How much frustration a ferromagnet on the trellis lattice with the diagonals of its squares survives, J = (−1, −1, −0.25, J₄)

Spins 1/2 sit on the infinite trellis lattice with the diagonals of its squares. Its 2D cell has two sites (A1, A2), and A1(1,0) is A1 shifted by (1,0) cells. Each cell's seven bonds form four symmetry classes:
class 1, J₁ = −1: A1–A1(1,0), A2–A2(1,0) (making chains)
class 2, J₂ = −1: A1–A2(0,−1), A1–A2(1,−1) (making chains)
class 3, J₃ = −0.25: A1–A2 (making dimers)
class 4, J₄ > 0: A1–A2(1,0), A1–A2(−1,0) (diagonals, making chains)
H = Σ J Sᵢ·Sⱼ counts each bond once, with ħ = 1. Bound J₄*, the largest J₄ at which the fully polarized state is a ground state.

Bounds are rounded outwards (lower ones down, upper ones up). Gaps and percentages come from the printed bounds.

Let p₁, p₂, p₃, p₄ average the singlet projector Π = 1/4 − S·S by class. A cell's energy exceeds the polarized state's by 2p₁ + 2p₂ + 0.25 p₃ − 2J₄p₄. Three spins obey aΠ₁₂ + bΠ₂₃ ≥ Π₁₃/(1/a + 1/b) for a, b > 0, like conductances in series. The path A1–A2–A2(1,0) spans a class-4 bond. Sharing each ferromagnetic coupling among that path's symmetry copies gives 1 to its one class-1 bond and 1/8 to its one class-3 bond. So J₄* ≥ 1/(1 + 8) = 1/9.

To test magnons of long wavelength, tilt the spins by small angles proportional to u = 0, 1 on A1, A2, growing by 0 and 1 per cell along the axes. A bond's Π is then proportional to (Δu)², and by class Σ(Δu)² is 0, 0, 1 and 2 × 1² = 2. So J₄* ≤ (0.25 × 1)/2 = 1/8 = 0.125.

Each of these optimized states lies below the polarized one for J₄ over its entry, by interval arithmetic.
state | J₄* ≤
four unentangled spins, repeated by (1,0) (1,−2), with p₄ = 0.50 | 0.126
one 16-site cluster, repeated by (4,0) (2,−2), with p₄ = 0.50 | 0.124
one 16-site cluster joined by two 4-site gates, repeated by (4,0) (2,−2), with p₄ = 0.50 | 0.124
A search for compact bound states of two, three or four magnons found none that beats one magnon.

Spread the coefficients of 2p₁ + 2p₂ + 0.25 p₃ − 2J₄p₄ over a cluster to make an operator W, perhaps with added terms whose weights cancel over equivalent places. If W ≥ 0, then summing its symmetry copies shows that no state lies below the polarized one, so J₄* ≥ J₄. Here are six of 50 clusters tried with tuned weights, each the best trade-off of bound and simplicity in its size range, except III, picked as a weaker contrast:
I, a tetrahedron with two of its ten neighbours: A1, A2, A1(1,0), A2(1,0), A1(0,1), A1(−1,0)
II, A1 with its seven neighbours: A1, A2, A1(1,0), A1(−1,0), A2(1,0), A2(−1,0), A2(0,−1), A2(1,−1)
III, a tetrahedron with two of its ten neighbours and two further sites: A1, A2, A1(1,0), A2(1,0), A1(0,1), A2(1,−1), A2(0,1), A1(1,−1)
IV, A1 with its seven neighbours and two further sites: A1, A2, A1(1,0), A1(−1,0), A2(1,0), A2(−1,0), A2(0,−1), A2(1,−1), A1(2,0), A1(−2,0)
V, a triangle with eight of its eleven neighbours and two further sites: A1, A1(−1,0), A2(0,−1), A2, A2(−1,0), A2(1,−1), A2(−1,−1), A1(1,0), A1(−2,0), A2(1,0), A2(−2,0), A1(2,0), A1(−3,0)
VI, a tetrahedron with its ten neighbours: A1, A2, A1(1,0), A2(1,0), A1(0,1), A2(1,−1), A1(−1,0), A2(−1,0), A1(2,0), A2(2,0), A2(0,−1), A1(1,1), A1(−1,1), A2(2,−1)
The table has the best J₄ at which a search by Newton's method certified each, to 0.001, with the number of free weights in brackets.
cluster | sites | equal weights | tuned weights | added pair terms | added four-site terms | gap relative to 0.124 | seconds
I | 6 | 0.116 | 0.117 (6) | 0.117 (7) | 0.117 (14) | 5.6% | 0.2
II | 8 | 0.116 | 0.119 (5) | 0.119 (7) | 0.119 (21) | 4.0% | 0.5
III | 8 | 0.060 | 0.116 (1) | 0.116 (2) | none free | 6.5% | 0.6
IV | 10 | 0.116 | 0.119 (7) | 0.119 (12) | 0.119 (74) | 4.0% | 5
V | 13 | 0.116 | 0.119 (11) | 0.119 (25) | not run | 4.0% | 25
VI | 14 | 0.115 | 0.119 (6) | 0.119 (12) | not run | 4.0% | 5

At J₄ = 0.11, number the sites of I from 1 to 6 and share out these weights evenly:
Π, class 1, total 2: 0.1 over 1–3; 0.2 over 1–6; 1.7 over 2–4
Π, class 2, total 2: 1.1 over 2–5; 0.9 over 4–5
Π, class 3, total 0.25: 0.15 over 1–2; 0.1 over 3–4
Π, class 4, total −0.22: −0.1 over 1–4; −0.12 over 2–3; 0 over 2–6
Interval Cholesky factorization proves W ≥ 0.0064 outside the polarized multiplet, where it vanishes, so J₄* ≥ 0.11. The table's 0.117 comes from a separate certificate at that J₄, with the weights tuned to seven decimals.

The best lower bound is the table's entry for II with tuned weights, whose certificate isn't printed. So 0.119 ≤ J₄* ≤ 0.124. Cluster II closes 61% of the distance from 1/9 to 0.124.